The 6hδ level of MgH¹²⁺ at R = 0.8 bohr

An electron in ℝ³ has H = −½Δ − 12/r_A − 1/r_B in atomic units, with A and B fixed 0.8 apart. In ξ = (r_A+r_B)/0.8 and η = (r_B−r_A)/0.8, 6hδ has axial angular momentum m = 2, no node in ξ and 3 nodes in η. We enclose the 6hδ eigenvalue E.

Bounds are rounded outwards (lower ones down, upper ones up). Gaps and percentages come from the printed numbers, unless stated otherwise.

At R = 0 the level is the 6h state of charge 13, at −169/72. 3dδ, 4fδ, 5gδ and 6hδ never cross, so at large R they end at −8 (n = 3 on A), −9/2 (n = 4 on A), −72/25 (n = 5 on A) and −2 (n = 6 on A), 6hδ with parabolic numbers n₁ = 0, n₂ = 3. The united-atom series −169/72 − (13/1485)R² estimates −2.35282, without proof.

With E = −(25/8)p², 2r_Ar_B(H−E) splits into
X = −∂(ξ²−1)∂ + 4/(ξ²−1) + p²(ξ²−1) − 10.4ξ on ξ > 1 and Y = −∂(1−η²)∂ + 4/(1−η²) + p²(1−η²) − 8.8η on |η| < 1.
Let α be X's lowest eigenvalue, and β Y's fourth. Both grow with p, and they cancel at the p of 6hδ. So any p and λ with α ≥ λ ≥ −β prove E ≥ −(25/8)p², and the reverse inequalities prove the reverse.

For a lower bound take p = 0.875 and λ = −30.5, and put ν = 10.4/2p = 208/35 and x = 1.75(ξ−1). Expand in Laguerre functions, f = x e^(−x/2) Σ cₖLₖ⁽²⁾(x), whose squared norms go as the binomials C(k+2,2). X is the diagonal 3.5(k+3/2) − ν(ν−1) − 10.4, plus D†D with D = x d/dx + x/2 − 173/35, minus 3.5/(x+3.5). D†D is a sum of squares that link neighbouring k. The last term is −1 plus more squares, since f²x/(x+3.5) is the minimum of (f−d)² + xd²/3.5 over a second series d with coefficients dₖ. Dropping the squares that reach k ≥ 3 can only lower X + 30.5. It leaves a diagonal tail ≥ 5.47 and this form, exact in the proof and rounded here:
−5.025c₀² − 4.574c₁² + 11.85c₂² + (3.943c₀ + 3c₁)² + 3(2.943c₁ + 4c₂)² + (c₀ − d₀)² + 3(c₁ − d₁)² + 6(c₂ − d₂)² + 0.8571(d₀ − d₁)² + 3.429(d₁ − d₂)².
Gaussian elimination, here and below on the exact form, gives the pivots 1.86 (d₀), 11.0 (c₀), 6.87 (d₁), 19.8 (c₁), 7.64 (d₂), 0.869 (c₂). Each negative one counts an eigenvalue under λ, and with no negative pivot, α ≥ −30.5.

On series Σ (2l+1)uₗPₗ⁽²⁾(η) of associated Legendre functions, Y − 30.5 has the form Σ C(l+2,4)[(2l+1)(l²+l−39.3)uₗ² + 8.8(l+3)(uₗ−uₗ₊₁)² + 0.765625(l+3)(l+4)(uₗ−uₗ₊₂)²/(2l+3)]. Dropping the squares that reach l ≥ 9 leaves a tail ≥ 50.7 and this symmetric 7×7 band matrix:
l | diagonal | to l+1 | to l+2 | pivot
2 | −119.2 | −44 | −3.281 | −119
3 | −629.6 | −264 | −17.86 | −613
4 | −1356 | −924 | −58.47 | −1243
5 | −26.22 | −2464 | −148.4 | 650
6 | 10845 | −5544 | −321.6 | 1828
7 | 48343 | −11088 | – | 27978
8 | 128149 | – | – | 122807
With 3 negative pivots, β ≥ 30.5 and E ≥ −(25/8)(0.875)² ≥ −2.40.

For an upper bound keep every square, but set the coefficients with k ≥ 3 or l ≥ 9 to zero, which can only raise α and β. At p = 0.85, λ = −31 and ν = 104/17, X + 31 gives
−6.608c₀² − 9.624c₁² + 1.152c₂² + (4.118c₀ + 3c₁)² + 3(3.118c₁ + 4c₂)² + 6(2.118c₂)² + (c₀ − d₀)² + 3(c₁ − d₁)² + 6(c₂ − d₂)² + 0.8824(d₀ − d₁)² + 3.529(d₁ − d₂)² + 8.824d₂²,
which is about −14 at (d₀, c₀, d₁, c₁, d₂, c₂) = (2, 7, −2, −6, 1, 3), so α < −31. Y − 31 gives Σ C(l+2,4)[(2l+1)(l²+l−39.8)uₗ² + 8.8(l+3)(uₗ−uₗ₊₁)² + 0.7225(l+3)(l+4)(uₗ−uₗ₊₂)²/(2l+3)]:
l | diagonal | to l+1 | to l+2 | pivot
2 | −121.9 | −44 | −3.096 | −122
3 | −648.1 | −264 | −16.86 | −632
4 | −1427 | −924 | −55.17 | −1317
5 | −228.1 | −2464 | −140.1 | 411
6 | 10369 | −5544 | −303.5 | −3956
7 | 47979 | −11088 | – | 58193
8 | 147728 | – | – | 145820
With 4 negative pivots, β < 31 and E < −2.25.

Keeping N Laguerre and L Legendre terms, and tuning p, gives these bounds on E. The spreads are the distances between the two bounds on α, and on β, at the true p.
N | L | α spread | β spread | lower | upper | gap/(−E) | time
0 | 0 | – | – | −3.99 | none | – | 6 ms
2 | 5 | 6 | 1 | −2.60 | −1.96 | 27% | 10 ms
3 | 7 | 1 | 0.002 | −2.381 | −2.297 | 3.6% | 10 ms
4 | 7 | 0.04 | 0.002 | −2.3536 | −2.3508 | 0.12% | 10 ms
5 | 7 | 4×10⁻⁸ | 0.002 | −2.35274 | −2.35261 | 0.0055% | 10 ms
5 | 9 | 4×10⁻⁸ | 2×10⁻⁷ | −2.352622180 | −2.352622164 | 6.8×10⁻⁷% | 10 ms
The first row, with no squares, solves 6p + 5.2/p − 27.04/p² = −9.8. With long cuts but one whole group of squares omitted, the bound is −3.25 without 8.8(1−η) (38% too low), −2.74 without D†D (16% too low), −2.405 without the differences of the dₖ (2.2% too low) and −2.385 without p²(1−η²) (1.4% too low). The estimate −2.35282 was 0.0084% too low.

Uncertified, the eigenfunctions of X and Y for 6hδ have ⟨ξ⟩ = 6.355, ⟨ξ²⟩ = 43.98, ⟨η⟩ = −0.044 and ⟨η²⟩ = 0.431. So ⟨1/r_A⟩ = (5/2)(6.355 − 0.044)/(43.98 − 0.431) = 0.362, ⟨1/r_B⟩ = (5/2)(6.355 + 0.044)/(43.98 − 0.431) = 0.367. Their unrounded values give ⟨−½Δ⟩ = 2.36 and, by the virial theorem, dE/dR = −0.013.

Changing B's charge at R = 0.8, cuts that reach a gap of 0.01% before rounding give:
Z_B | p | N | L | E
0 | 0.80 | 5 | 7 | [−2.0002, −1.9999]
0.25 | 0.82 | 5 | 7 | [−2.0856, −2.0853]
0.5 | 0.83 | 5 | 7 | [−2.1728, −2.1726]
0.75 | 0.85 | 5 | 7 | [−2.2619, −2.2617]
1 | 0.87 | 5 | 7 | [−2.3528, −2.3526]
1.25 | 0.88 | 5 | 7 | [−2.4455, −2.4453]
1.5 | 0.90 | 5 | 7 | [−2.5402, −2.5400]